Positive kernels for the spin-3/2 chain with Heisenberg couplings 4/(r + 1)²

Each site n ∈ ℤ has a spin Sₙ of length 3/2 (ħ = 1), and

H = Σₙ Σᵣ J(r) Sₙ·Sₙ₊ᵣ,

with J(r) = 4/(r + 1)² for every r ≥ 1. Bound the ground-state energy per site, e, with no cut-off on the range.

Bounds are rounded outwards (lower ones down, upper ones up), and each term of a lower bound, such as the self-energy, is rounded down. Gaps and percentages come from the printed numbers.

For a block of ℓ adjacent spins with total spin T, let Q(ℓ) = T² ≥ 0. Summed over positions, it holds each pair at distance r < ℓ with weight 2(ℓ − r), and each Sₙ² with weight ℓ. Since J = 1, 4/9, 1/4, 4/25, 1/9, 4/49, … is convex, the numbers a(ℓ) = [J(ℓ − 1) − 2J(ℓ) + J(ℓ + 1)]/2 are positive: a(4) = 37/1800, a(5) ≈ 0.00971, a(6) ≈ 0.00517, a(7) ≈ 0.00301, …. Per site, the sum of a(ℓ)Q(ℓ) over ℓ ≥ 4 is ½G(0) Sₙ² + Σᵣ G(r) Sₙ·Sₙ₊ᵣ, where G equals J for r ≥ 3 and continues inwards along a straight line, G(2) = 17/50, G(1) = 43/100 and G(0) = 13/25. G is called a positive kernel because this operator is nonnegative. Odd blocks have half-integer spin and Q ≥ 3/4, so it is even at least (3/4)[a(5) + a(7) + …] ≥ 0.0115.

Taking that operator out of H leaves J − G = 57/100 at r = 1 and 47/450 at r = 2, and the self-energy −(13/50) Sₙ² = −39/40. Apart from that constant, this is the sum of the translates of

K = (57/200) (S₁·S₂ + S₂·S₃) + (47/450) S₁·S₃,

and so at least K's lowest level per site. The sectors of K begin at −1633/1200 ≈ −1.361 for total spin ½ (2 multiplets), −1.475 for 3/2 (4), −0.7625 for 5/2 (3), 0.235 for 7/2 (2) and 1.5175 for 9/2 (1). So e ≥ −1.475 − 0.975 + 0.0115 = −2.4385.

A matrix-product state of bond dimension 24, with blocks of over 49 spins bounded piecewise by Cauchy–Schwarz, gives e ≤ −2.278. It has ⟨Q(4)⟩ = 2.35, ⟨Q(5)⟩ = 3.19, ⟨Q(6)⟩ = 2.56, ⟨Q(7)⟩ = 3.15 and ⟨Q(12)⟩ = 2.82. Its Σ a(ℓ)[⟨Q(ℓ)⟩ − min Q(ℓ)] over 4 ≤ ℓ ≤ 49 is 0.109, which is 68% of the gap from −2.278 down to −2.4385.

Using only blocks with ℓ ≥ 6 gives G(0), …, G(4) ≈ 0.2585, 0.2290, 0.1995, 0.1701, 0.1406, so J − G ≈ 0.7710, 0.2449, 0.0799, 0.0194. Sharing each remaining term unevenly among its copies on five spins gives

K = 0.14 S₁·S₂ + 0.2455 S₂·S₃ + 0.2455 S₃·S₄ + 0.14 S₄·S₅ + 0.08 S₁·S₃ + 0.0849 S₂·S₄ + 0.08 S₃·S₅ + 0.03995 S₁·S₄ + 0.03995 S₂·S₅ + 0.0194 S₁·S₅.

The lowest sectors of K begin at −1.833 for total spin ½, −1.8667 for 3/2, −1.606 for 5/2 and −1.249 for 7/2. So e ≥ −1.8667 − 0.4847 (self-energy) + 0.0042 (odd blocks) − 0.0003 (rounding of the couplings) = −2.3475.

Below, couplings that fit in a cluster are bounded by minimizing over density matrices with equal left and right marginals. The longer ones are each set to their least value, −3.75 J(r), or absorbed in a kernel that equals J at those distances. It is the straight line, or an optimized one that may hold any squares of weighted sums of 25 adjacent spins and reweight the odd blocks. A gap is the distance to −2.278 as a fraction of |e| ≈ 2.278.

spins | ΣJ beyond the cluster | bond by bond | gap | straight line | gap | optimized | gap | its time
3 | 1.1 | −6.841 | 200% | −2.4385 | 7.0% | −2.383 | 4.6% | 0.2 s
4 | 0.89 | −6.070 | 166% | −2.4385 | 7.0% | −2.383 | 4.6% | 0.2 s
5 | 0.73 | −5.153 | 126% | −2.347 | 3.0% | −2.325 | 2.1% | 0.5 s
6 | 0.61 | −4.807 | 111% | −2.347 | 3.0% | −2.325 | 2.1% | 9 s

Altogether −2.325 ≤ e ≤ −2.278. The lower bound comes from the table's optimized entry for five spins, by a separate certificate that is not printed. On six spins the optimized kernel leaves a gap of 0.047, 54 times smaller than the 2.529 from bounding far bonds one by one. The kernels there, and the uncertified means of Sₙ·Sₙ₊ᵣ, are:

r | J | straight-line G | optimized G | mean with the optimized G | in the trial state
0 | – | 0.196 | 0.232 | – | –
1 | 1.0 | 0.177 | 0.223 | −2.883 | −2.801
2 | 0.44 | 0.158 | 0.201 | 1.870 | 1.633
3 | 0.25 | 0.139 | 0.172 | −1.726 | −1.188
4 | 0.16 | 0.120 | 0.140 | 1.870 | 0.901
5 | 0.11 | 0.101 | 0.108 | −2.883 | −0.736